Pairing of 4 active neutrons in the orbits above ⁹⁰Zr: quasi-spin bounds

Above a frozen core, the model keeps three levels (d5/2, s1/2, d3/2) at ε = 0, 1.2, 2 MeV, with room for Ω = 3, 1, 2 time-reversed pairs. All 4 neutrons are paired (seniority 0). With p_j pairs in level j, and S₊ = Σ S_j₊ creating a pair in any state,
H = 2.4 p₂ + 4 p₃ − G S₊S₋, G = 0.15 MeV.
Bound the lowest energy E in this sector.

Bounds are rounded outwards (lower ones down, upper ones up), and the terms that go into them to the safe side. Gaps come from the printed numbers, unless stated otherwise.

The levels are quasi-spins 3/2, 1/2, 1, with S_j₊S_j₋ = p_j(Ω_j − p_j + 1). The Fermi sea p = (2, 0, 0) gives E ≤ 0 − 0.15·(2·2) = −0.6. The total quasi-spin is ≤ 3, so its Casimir gives S₊S₋ ≤ 2·5 = 10 and E ≥ 0 − 0.15·10 = −1.5. The state φ that attains 10 fills each level to 1/3, and has energy (1/3)·10.4 − 1.5 ≤ 1.9667.

Schur complement. The state φ draws 2 of 6 places without replacement, so its energy variance is (2·4/5)·[37.76/6 − (10.4/6)²] ≤ 5.26223. Orthogonal to φ the quasi-spin is ≤ 2, so S₊S₋ ≤ 1·4 and H ≥ 0 − 0.15·4 = −0.6. With φ's energy rounded down, the lower root of (1.96666 − E)(−0.6 − E) = 5.26223 gives E ≥ −1.9452.

Cooper pairs as bosons. Since p_j ≥ S_j₊S_j₋/Ω_j, Cauchy–Schwarz shows that each pair has at least the energy z, for any z < 0 with G Σ Ω_j/(2ε_j − z) ≤ 1. At z = −0.51024 that sum is 0.15·(3/0.51024 + 1/2.91024 + 2/4.51024) < 1, so E ≥ 2·(−0.51024) ≥ −1.0205.

Barta. No off-diagonal element of H is positive, so E is at least the least local energy Hψ/ψ of any ψ > 0. With the amplitude Π x_j^p_j on each placement of the 2 pairs, Hψ/ψ = Σ 2ε_j p_j − G[2 + (Σ p_j/x_j)(Σ (Ω_j − p_j) x_j)]. For x = 1, 0.1686, 0.1154, the four lowest of the 5 fillings p and the highest are
(0, 1, 1): 6.4 − 0.15·(2 + 14.59671·3.1154) ≥ −0.7212
(2, 0, 0): 0 − 0.15·(2 + 2·1.3994) ≥ −0.7199
(0, 0, 2): 8 − 0.15·(2 + 17.33103·3.1686) ≥ −0.5373
(1, 1, 0): 2.4 − 0.15·(2 + 6.9312·2.2308) ≥ −0.2194
(1, 0, 1): 4 − 0.15·(2 + 9.66552·2.284) ≥ 0.3885
So E ≥ −0.7212.

Cauchy–Schwarz. With weights w = 0.86979, 0.05831, 0.0719 of sum 1, S₊S₋ ≤ Σ S_j₊S_j₋/w_j, so H ≥ Σ f_j(p_j) with convex f_j:
f₁ = −(0.15/0.86979) p(4 − p), increments −0.51737, −0.17246, 0.17246
f₂ = 2.4 p − (0.15/0.05831) p(2 − p), increments −0.17246
f₃ = 4 p − (0.15/0.0719) p(3 − p), increments −0.17246, 4.00000
The 2 smallest increments end at −0.17246 (next: −0.17246) and give p = (1, 0, 1), so E ≥ −0.517367 + 0 − 0.172462 ≥ −0.68983.

The projected BCS state (S₁₊ + 0.13 S₂₊ + 0.082 S₃₊)²|0⟩/2! has a squared norm of about 3.09, the t² coefficient of (1 + t)³ (1 + 0.0169 t) (1 + 0.006724 t)². It has ⟨p⟩ ≈ 1.97, 0.0165, 0.0132 and, from unrounded values, Σ 2ε_j⟨p_j⟩ ≤ 0.0921524 and ⟨S₊S₋⟩ ≥ 5.2065954, so E ≤ 0.0921524 − 0.15·5.2065954 ≤ −0.688836. Barta's least and greatest local energies Hψ/ψ for a converged ψ > 0 (5 components, 9 ms) give −0.688931 ≤ E ≤ −0.688930, with ⟨p⟩ ≈ 1.97, 0.0171, 0.0133. That upper bound is a gain of 0.08893 MeV on the sea, of which this projected state misses 0.11%.

The column G = 0.15 gives the gap from each lower bound above to −0.688930, as a share of that gain. The other two use their own gains, and retuned, unrounded bounds.
method | G = 0.0375 | G = 0.15 | G = 0.6 | time
Casimir | 4171% | 912% | 154% | <1 ms
Schur | 22450% | 1413% | 66% | <1 ms
bosons | 1470% | 373% | 95% | 5 ms
Barta | 45% | 36% | 9.7% | 20 ms
Cauchy–Schwarz | 0.051% | 1.0% | 19% | 20 ms